Choosing moments to bound the energy of an acyclic C₁₄H₁₆ hydrocarbon in the Hubbard model

The molecule is C₁₄H₁₆, with the SMILES C=CC=C(C=C(C=C)C=C)C(=C)C=C. Its 14 carbons, numbered in that order, have one π orbital each, and the 13 bonds are 1–2–…–8, 9–10, 11–12, 13–14, 4–11, 6–9 and 11–13. The Hamiltonian is H = −t Σ hᵢⱼ + U Σ nᵢ↑nᵢ↓, where hᵢⱼ = Σσ (c†ᵢσ cⱼσ + h.c.) hops along a bond. Here t = 1 and U = 6, so energies are in units of t.

E₀ is the lowest energy of this finite lattice model with 14 π electrons. Which of nine families of constraints raise a lower bound on it most?

Bounds are rounded outwards (lower ones down, upper ones up), and in the table of candidates, shares between 1.5% and 2% are rounded down. Unless stated otherwise, gaps and percentages come from the printed numbers.

The Hückel levels are ±2.216, ±1.854, ±1.492, ±1 (twice), ±0.593 and ±0.275, so 14 free electrons close a shell below a gap of 0.550, at a total of −16.86. With the interaction, the best determinant found, which breaks spin symmetry with |n↑ − n↓| up to 0.95, gives E₀ ≤ −4.1959, and a matrix-product state of bond dimension 200 gives E₀ ≤ −5.5849. Their difference, 1.3890, serves as the correlation energy.

A ground state makes the matrix ⟨A†B⟩ positive semidefinite for A, B in any list of operators, and has ⟨A†(Σnᵢ − 14)⟩ = 0, so the least ⟨H⟩ under these conditions is a lower bound. The first list has 1, cᵢσ, nᵢ, nᵢ↑nᵢ↓, cᵢ↑cᵢ↓, the spins Sᵢ and their adjoints. Averaging over spin rotations, particle–hole conjugation and the symmetry (7↔9, 8↔10) leaves 325 unknown moments, and the bound is −16.8598, which up to rounding is no better than dropping the interaction. No state has the optimal moments found. They make atom 13 empty, single and double with probabilities p₀ = 0.000, p₁ = 1.000 and p₂ = 0.000, for which Cauchy–Schwarz limits √(⟨h₁₁,₁₃⟩² + ⟨h₁₃,₁₄⟩²) to √(8p₁)(√p₀ + √p₂) = 0.00, yet they have √(0.823² + 1.815²) = 1.99.

At atom 4 the equations of motion are
  [c₄↑, H] = −c₃↑ − c₅↑ − c₁₁↑ + 6n₄↓c₄↑,
  [n₄↓c₄↑, H] = 6n₄↓c₄↑ − (n₄↓c₃↑ − S⁻₄c₃↓ + c†₃↓c₄↑c₄↓) − (n₄↓c₅↑ − S⁻₄c₅↓ + c†₅↓c₄↑c₄↓) − (n₄↓c₁₁↑ − S⁻₄c₁₁↓ + c†₁₁↓c₄↑c₄↓).
They suggest some of these nine candidates, each taken together with adjoints, spin-rotated images and i ↔ j:
- Hubbard operators: nᵢ↓cᵢ↑ on the 14 atoms
- bond hops: c†ᵢσ cⱼσ′ on the 13 bonds
- spin-dressed electrons: Sᶻᵢcⱼ↑ + S⁻ᵢcⱼ↓ on the 13 bonds
- pair-dressed holes: c†ⱼ↓cᵢ↑cᵢ↓ on the 13 bonds
- spin-3/2 operators: S⁺ᵢcⱼ↓ on the 13 bonds
- exchange operators: Sᵢ·Sⱼ on the 13 bonds
- distant spin dressings: Sᶻᵢcₖ↑ + S⁻ᵢcₖ↓ on the 15 pairs i, k two bonds apart
- distant hops: c†ᵢσ cₖσ′ on the 15 pairs i, k two bonds apart
- two-site density matrices: ρ ⪰ 0 on the 13 bonds

Each round tries every candidate left. The table gives the share of the remaining gap that it closes, and the best is kept. A row ends when its family is kept. Nothing tried in round 6 reaches 2%, so we stop there. Figures for sets whose bounds aren't printed use unrounded values.

candidate | round 1 | round 2 | round 3 | round 4 | round 5 | round 6
Hubbard operators | 89%
bond hops | 89% | 9% | 21% | 1% | 5%
spin-dressed electrons | 0% | 57%
pair-dressed holes | 64% | 7% | 2% | 4%
spin-3/2 operators | 0% | 0% | 44% | <0.1% | <0.1% | 0%
exchange operators | 0% | 0% | 0% | 0% | 0% | <0.1%
distant spin dressings | 0% | 26% | 58%
distant hops | 0% | 0% | 34% | 0.1% | 0.4% | 1%
two-site density matrices | 51% | 0% | 0.1% | 0.1% | 4% | 1.9%

round | added | moments | largest block | seconds for the kept set | E₀ ≥ | gap/correlation energy
1 | Hubbard operators | 424 | 24 | 0.3 | −6.8395 | 90%
2 | spin-dressed electrons | 754 | 46 | 0.5 | −6.1281 | 39%
3 | distant spin dressings | 1392 | 71 | 1.9 | −5.8152 | 17%
4 | pair-dressed holes | 2092 | 93 | 5.4 | −5.8070 | 16%
5 | bond hops | 2361 | 93 | 7.4 | −5.7961 | 15%

The spin-dressed electrons work together with the Hubbard operators: they raise the bound by under 0.001 in round 1, but by 0.7114 in round 2. Once the Hubbard operators are in, the gain from bond hops falls from 10.010 to 0.113. Leaving one family out of the final set multiplies its gap by 2.9 (Hubbard operators), 3.8 (spin-dressed electrons), 1.78 (distant spin dressings), 1.08 (pair-dressed holes) and 1.05 (bond hops).

Here are some uncertified moments of the optima found, beside the symmetry-averaged trial state's. Spin correlations are left out where the energy needn't fix them yet.

moment | round 1 | round 2 | round 5 | trial state
⟨n₁↑n₁↓⟩ | 0.035 | 0.036 | 0.037 | 0.039
⟨n₂↑n₂↓⟩ | 0.064 | 0.062 | 0.061 | 0.059
⟨n₃↑n₃↓⟩ | 0.056 | 0.058 | 0.059 | 0.057
⟨n₄↑n₄↓⟩ | 0.075 | 0.076 | 0.076 | 0.074
⟨n₅↑n₅↓⟩ | 0.054 | 0.058 | 0.061 | 0.058
⟨n₆↑n₆↓⟩ | 0.076 | 0.075 | 0.074 | 0.072
⟨n₇↑n₇↓⟩ | 0.061 | 0.061 | 0.060 | 0.059
⟨h₁₂⟩ | 0.989 | 0.931 | 0.913 | 0.996
⟨h₂₃⟩ | 0.880 | 0.795 | 0.746 | 0.613
⟨h₃₄⟩ | 0.825 | 0.813 | 0.839 | 0.867
⟨h₄₅⟩ | 0.833 | 0.770 | 0.735 | 0.617
⟨h₄,₁₁⟩ | 0.731 | 0.654 | 0.591 | 0.527
⟨h₅₆⟩ | 0.827 | 0.840 | 0.879 | 0.880
⟨h₆₇⟩ | 0.796 | 0.697 | 0.622 | 0.556
⟨S₁·S₂⟩ | – | −0.531 | −0.499 | −0.574
⟨S₂·S₃⟩ | – | −0.410 | −0.336 | −0.246
⟨S₃·S₄⟩ | – | −0.425 | −0.397 | −0.440
⟨S₄·S₅⟩ | – | −0.390 | −0.304 | −0.240
⟨S₄·S₁₁⟩ | – | −0.308 | −0.188 | −0.168
⟨S₅·S₆⟩ | – | −0.447 | −0.427 | −0.449

With the multipliers checked in interval arithmetic, the families kept give −5.7961 ≤ E₀ ≤ −5.5849. For other values of U, here is the bracket with the first list and Hubbard operators, and the share of it that one more family closes.

U | 1 | 2 | 4 | 8 | 16
E₀ ≤ | −13.673 | −11.112 | −7.608 | −4.356 | −2.270
E₀ ≥ | −13.881 | −11.696 | −8.724 | −5.569 | −3.101
bond hops | 0% | 5% | 10% | 7% | 4%
spin-dressed electrons | 56% | 57% | 56% | 58% | 61%
pair-dressed holes | 15% | 11% | 8% | 5% | 2%
spin-3/2 operators | 0% | 0% | 0% | 0% | 0%
exchange operators | 0% | 0% | 0% | 0% | 0%
distant spin dressings | 41% | 37% | 30% | 22% | 11%
distant hops | 0% | 0% | 0% | 0% | 0%
two-site density matrices | 0% | 0% | 0% | 0% | 0%